Can H₆⁵⁺ as a piece of the diamond lattice hold together at any size?

Nuclei 1–6, each of charge 1, are fixed at (0,2,0), (1,1,1), (1,3,3), (2,0,0), (2,2,2) and (3,1,3), in units of a/√3. An electron in ℝ³, at distances r₁, …, r₆ from them, has H = −½Δ − 1/r₁ − … − 1/r₆ in atomic units. Does its ground energy E(a), plus the nuclear repulsion, ever fall below hydrogen's −0.5? If the charges are multiplied by t, below which t* does some size fall under the scaled atom's −0.5t²?

Bounds are rounded outwards (lower ones down, upper ones up), with coefficients of −1/a² rounded up and sizes after "up to" rounded down. The gap comes from the printed bounds.

The point group C₂h makes the sites within {1,3,4,6} and {2,5} equivalent. The repulsion is u/a with u = 5/1 + 6/1.63 + 2/1.91 + 2/2.52, which with exact distances is between 10.5 and 10.6. So H₆⁵⁺ can be bound only where B = a(−0.5 − E) exceeds u.

Large a. For any vector field F, ‖∇ψ + Fψ‖² ≥ 0 shows that E is above the least value of W = potential + ½div F − ½F². Take F radial, of size Z(1 − r²/(0.5a)²), within 0.5a of each nucleus Z, and zero elsewhere. There the other charges Z′, at distances xa, attract by at most Φ/a + Gr/a², with Φ = Σ Z′/x and G = Σ Z′/(x(x − 0.5)). So W ≥ −Z²/2 − Φ/a − Gr/a² + (Z²r²/2 − 2Zr)/(0.5a)². Minimizing over r leaves −Z²/2 − Φ/a − (2 + 0.25G/Z)²/(0.5a²). Outside, W is harmonic, and it jumps up on leaving a sphere, so it is no lower. With exact distances and Φ and G rounded up, E is above the least of these:
site 1: Φ = 1/1 + 2/1.63 + 1/1.91 + 1/2.52 ≈ 3.15 and G = 1/(1×0.5) + 2/(1.63×1.13) + 1/(1.91×1.41) + 1/(2.52×2.02) ≈ 3.65, giving −0.5 − 3.15/a − 17/a²;
site 2: Φ = 3/1 + 2/1.63 ≈ 4.23 and G = 3/(1×0.5) + 2/(1.63×1.13) ≈ 7.09, giving −0.5 − 4.23/a − 28.5/a².

Small a. E rises with a (Lieb–Simon) from the united atom's −18, so B ≤ u up to a = 10.5/17.5 ≥ 0.6. Birman–Schwinger floors carry that on. They keep 3 shells of Sturmians a site, and overstate the attraction by giving all later shells the next one's strength, 1/4:
E(0.6) ≥ −6.52 covers a ≤ 10.5/6.02, so up to 1.7.
E(1.7) ≥ −3.27 covers a ≤ 10.5/2.77, so up to 3.7.
E(3.7) ≥ −2.55 covers a ≤ 10.5/2.05, so up to 5.1.
From 5.1 on, the large-a formula gives B ≤ 9.9 ≤ 10.5. So no size of this H₆⁵⁺ is bound. With 1 and 2 shells the steps only get to 1.8 and 3.4. It takes 3 steps with 3 shells (50 ms) and 3 steps with 4 shells (70 ms).

Charges times t, at size a/t, have t² times the energy and t³ times the repulsion, so t* = sup B/u. (Below it the cluster beats one atom and bare nuclei, though it may still break up in other ways.) The floors below use 12 shells, or where starred Neumann bracketing with a sphere around each nucleus. Between rows E rises, and a²E lies above its chord, being a minimum of functions linear in a. That gives a ceiling on B throughout the stretch from the row before. The last column, from Gaussians, is uncertified.
a | E ≥ | B ≤ | B ≤, throughout | B ≈
0.5 | −7.264 | 3.39 | 3.64 | 3.38
1 | −4.572 | 4.08 | 4.08 | 4.07
1.5 | −3.393 | 4.34 | 4.34 | 4.34
2 | −2.726 | 4.46 | 4.46 | 4.45
2.5 | −2.296 | 4.49 | 4.50 | 4.48
3 | −1.998 | 4.50 | 4.51 | 4.48
4 | −1.615 | 4.46 | 4.52 | 4.42
5 | −1.387 | 4.44 | 4.48 | 4.35
6 | −1.244 | 4.47 | 4.48 | 4.30
8 | −1.088 | 4.71 | 4.71 | 4.25
10 | −1.018 | 5.18 | 5.18 | 4.23
12 | −0.9842 | 5.82 | 5.82 | 4.23
15 | −0.9004* | 6.01 | 6.03 | 4.23
20 | −0.7794* | 5.59 | 6.03 | 4.23
Beyond 20, the large-a formula gives B ≤ 5.66. At a = 2.5 a Sturmian trial function has E ≤ −2.286, so B reaches 4.46. The ceiling 6.03 comes from 15 ≤ a ≤ 20, where B is really about 4.23, so most of the slack there is in the floors. So 4.46/10.6 ≤ t* ≤ 6.03/10.5, or t* is in [0.420, 0.575], a gap of 37% of the lower end.